¹⁰⁵Te in the d5/2–g7/2 shell model with a Gaussian force, spin 9/2

¹⁰⁵Te is modelled as two protons and three neutrons outside an inert ¹⁰⁰Sn core, in the finite basis of the orbits 1d5/2 and 0g7/2 at ε = 0 and 0.2 MeV. They interact only through the force v exp(−r₁₂²/b²), for oscillator orbitals of length b, with v = −36, −24, 12 and 60 MeV in triplet-even, singlet-even, triplet-odd and singlet-odd states. Bound E, the lowest of the 400 levels with spin I = 9/2.

Bounds are rounded outwards (lower ones down, upper ones up). Gaps come from the printed numbers, and each set of other percentages is rounded to sum to 100%, counting any unlisted rest.

Diagonal elements of the interaction V, in MeV:
d5/2–d5/2, J = 0…5: −1.00, 0.27, −0.21, −0.40, −0.003, −1.67
d5/2–g7/2, J = 1…6: −2.30, −1.16, −0.76, −0.52, −0.22, −0.24 (T = 0) and 0.61, 0.35, 0.22, 0.03, 0.07, −0.39 (T = 1)
g7/2–g7/2, J = 0…7: −0.59, 0.58, −0.21, 0.04, −0.03, −0.37, 0.09, −1.69
Between J = 0 pairs in d5/2, g7/2, V ≈ [−1.00, −0.45; −0.45, −0.59].

Average over all determinants of protons (d5/2)², neutrons (d5/2)³. Pair counts times means of the unrounded V, isospin 0 then 1, are 3.5·(−0.968) + 6.5·(−0.139) for d5/2–d5/2. With Σε = 0, this centroid, taken without regard to spin, is −4.29.

H is the sum over 10 pairs of V + (ε₁ + ε₂)/4, whose lowest eigenvalues, with their (J, T), are at least −2.355 (1, 0), −1.678 (5, 0), −1.595 (7, 0) and −1.265 (0, 1). So E ≥ 10·(−2.355) ≥ −23.55. By Sasaki's bound one pair state holds at most (5 − 1)/2 = 2 pairs, so filling the multiplets gives E ≥ 6·(−2.355) + 4·(−1.678) ≥ −20.85.

Minimizing ⟨H⟩ over two-body density matrices that obey necessary conditions gives a lower bound. Coupled to good angular momentum, the matrix has 43 entries, with ⟨I²⟩ = 99/4 (which fixes the spin only on average) and ⟨T²⟩ ≥ 3/4. D, Q and G require ⟨O†O⟩ ≥ 0 for O = aa, a†a† and a†a, and T1 and T2 require ⟨O†O + OO†⟩ ≥ 0 for a†a†a† and a†a†a, in blocks labelled by the rank and isospin of O. Where a row's optimum clearly violates a block not yet imposed, one is named.
conditions | blocks, largest size | E ≥ | gap | violated eigenvalue | time
D | 14, 3 | −14.15 | 356% | G(1, 0): −0.59 | 20 ms
DQ | 28, 3 | −14.15 | 356% | G(1, 0): −0.59 | 40 ms
DG | 30, 4 | −8.94 | 115% | T2(7/2, 1/2): −0.11 | 60 ms
DQG | 44, 4 | −8.94 | 115% | T2(7/2, 1/2): −0.11 | 70 ms
+T1 | 63, 17 | −8.94 | 115% | T2(7/2, 1/2): −0.11 | 0.1 s
+T2 | 84, 49 | −8.18 | 80% | – | 0.6 s
From above, diagonalization (1,819 states, 0.2 s) gives −6.45. So −8.18 ≤ E ≤ −6.45 MeV, with the lower bound from the +T2 row, whose own certificate isn't printed. Gaps to that upper bound are shares of 2.16 MeV, the trial state's gain below the centroid.

In the trial state, the DQG certificate's squares make up its gap of 2.49 MeV (G 79%, D 21%). Of its 16 G blocks, these matter most. Listed, from unrounded values, are the lowest eigenvalue at the DQ optimum, the MeV lost if the block is dropped, its squares' value in the trial state, and the main transitions in its leading square.
block | eigenvalue | loss | value | transitions
(1, 1) | −0.25 | 1.7 | 0.67 | 49% g7/2→g7/2, 41% d5/2→d5/2, 8% g7/2→d5/2
(5, 0) | −0.59 | 0.68 | 0.59 | 39% d5/2→d5/2, 36% g7/2→d5/2, 18% g7/2→g7/2
(1, 0) | −0.59 | 0.39 | 0.18 | 68% g7/2→d5/2, 14% d5/2→g7/2, 9% g7/2→g7/2
(3, 0) | −0.59 | 0.33 | 0.51 | 45% d5/2→d5/2, 26% g7/2→d5/2, 25% g7/2→g7/2

The orbits' occupations (uncertified), and the number of pairs in the fullest J = 0 isotriplet:
optimum | d5/2 | g7/2 | pairs
DQ | 2.47 | 2.53 | 6.00
DQG | 3.50 | 1.50 | 1.85
+T1 | 3.50 | 1.50 | 1.85
+T2 | 3.30 | 1.70 | 1.49
diagonalization | 4.30 | 0.70 | 0.84

With ⟨H⟩ ≤ −6.45 added, the last rung proves that the lowest state has, on average, 0.75 to 5.00 nucleons in d5/2 and 0.00 to 4.25 in g7/2.